The best order of 4 unequal line charges in a linear harmonic trap

4 classical particles move on the x axis: 2 of kind A (charge q = 1, trap energy 0.5x²), 1 of kind B (charge q = 1, trap energy 2x²) and 1 of kind C (charge q = 2, trap energy 1.5x²). A pair at distance r adds −qq′ ln r. Find the order in the ground state, and enclose its energy E₀.

Bounds, including the cost of other orders, are rounded outwards (lower ones down, upper ones up), and the closest rival's energy down and its slack up. Percentages come from the printed bounds.

Clusters first. Write each trap energy as kx²/2. The k total 9, so Lagrange's identity bounds the trap energy below by Σ_pairs kk′r²/18, and each pair can be minimized alone.
pair | number | energy | best r | minimum
AA | 1 | (1/18)r² − ln r | 3 | −0.5986
AB | 2 | (2/9)r² − ln r | 1.5 | 0.0945
AC | 2 | (1/6)r² − 2 ln r | 2.449 | −0.7918
BC | 1 | (2/3)r² − 2 ln r | 1.225 | 0.5945
So E₀ ≥ −1.40. The sum of a triple's three such pair energies has the minimum (certified as below) ABA −0.410 (×1), ACA −1.953 (×1), ABC −0.090 (×2). Each pair lies in 2 triples, and dividing the total by 2 gives E₀ ≥ −1.28.

In a fixed order each pair energy is convex in x′ − x, so it lies above its tangent at trial positions, a constant force qq′/r. The particles then decouple. With G the net force on one from the others, minimizing kx²/2 − Gx gives E ≥ E_trial − Σ (kx − G)²/(2k) for that whole order. Take ABCA at −1.8, −0.4, 0.5, 2. For each later particle, a row gives the distance, the pair energy and the force on that particle.
A₁ | 1.4, −0.3365, 0.714 | 2.3, −1.6658, 0.87 | 3.8, −1.335, 0.263
B₂ | 0.9, 0.2107, 2.222 | 2.4, −0.8755, 0.417
C₃ | 1.5, −0.8109, 1.333
particle | G | kx | slack
A₁ | −1.847 | −1.8 | 0.0011
B₂ | −1.925 | −1.6 | 0.013
C₃ | 1.759 | 1.5 | 0.011
A₄ | 2.013 | 2 | 8.5×10⁻⁵
The rows' pair energies sum to −3.3373 − 0.6648 − 0.8109, and the trap adds 4.3150. The minimum for ABCA is therefore in [−0.524, −0.497].

trial for ABCA | lower | upper | gap/(Σ_pairs qq′)
equal spacing 1.3 from −1.85, matched to the equilibrium | −0.80 | −0.27 | 5.9%
equilibrium rounded to 0.1 | −0.524 | −0.497 | 0.30%
equilibrium rounded to 0.01 | −0.50854 | −0.50830 | 0.0027%
equilibrium rounded to 0.001 | −0.5083924 | −0.5083899 | 2.8×10⁻⁵%
Here Σ_pairs qq′ = 9. Measured from the final upper bound, the cluster bounds leave 9.9% and 8.6%.

The closest rival, AABC, taken at −2.1, −1, −0.1, 1.1, has the unbalanced forces 0.066, −0.154, 0.344, −0.056, so it can't go below its energy less its slack, −0.318 − 0.030 = −0.348. Certifying all 6 orders (up to reflection) at their equilibria, in interval arithmetic, took under 0.01 s.
rank | order | spacings | E, at least
1 | ABCA | 1.39, 0.97, 1.49 | −0.5083909
2 | AABC | 1.05, 0.97, 1.15 | −0.329
3 | ABAC | 1.37, 0.65, 1.07 | 0.428
4 | AACB | 1.02, 1.20, 0.80 | 1.12
5 | ACAB | 1.47, 1.02, 0.51 | 1.49
6 | BAAC | 0.49, 0.73, 1.04 | 2.49
The first equilibrium's energy is at most −0.5083908. So −0.5083909 ≤ E₀ ≤ −0.5083908, and the ground state is ABCA. Any inequivalent order costs at least 0.17 more, about 1.9% of Σ_pairs qq′.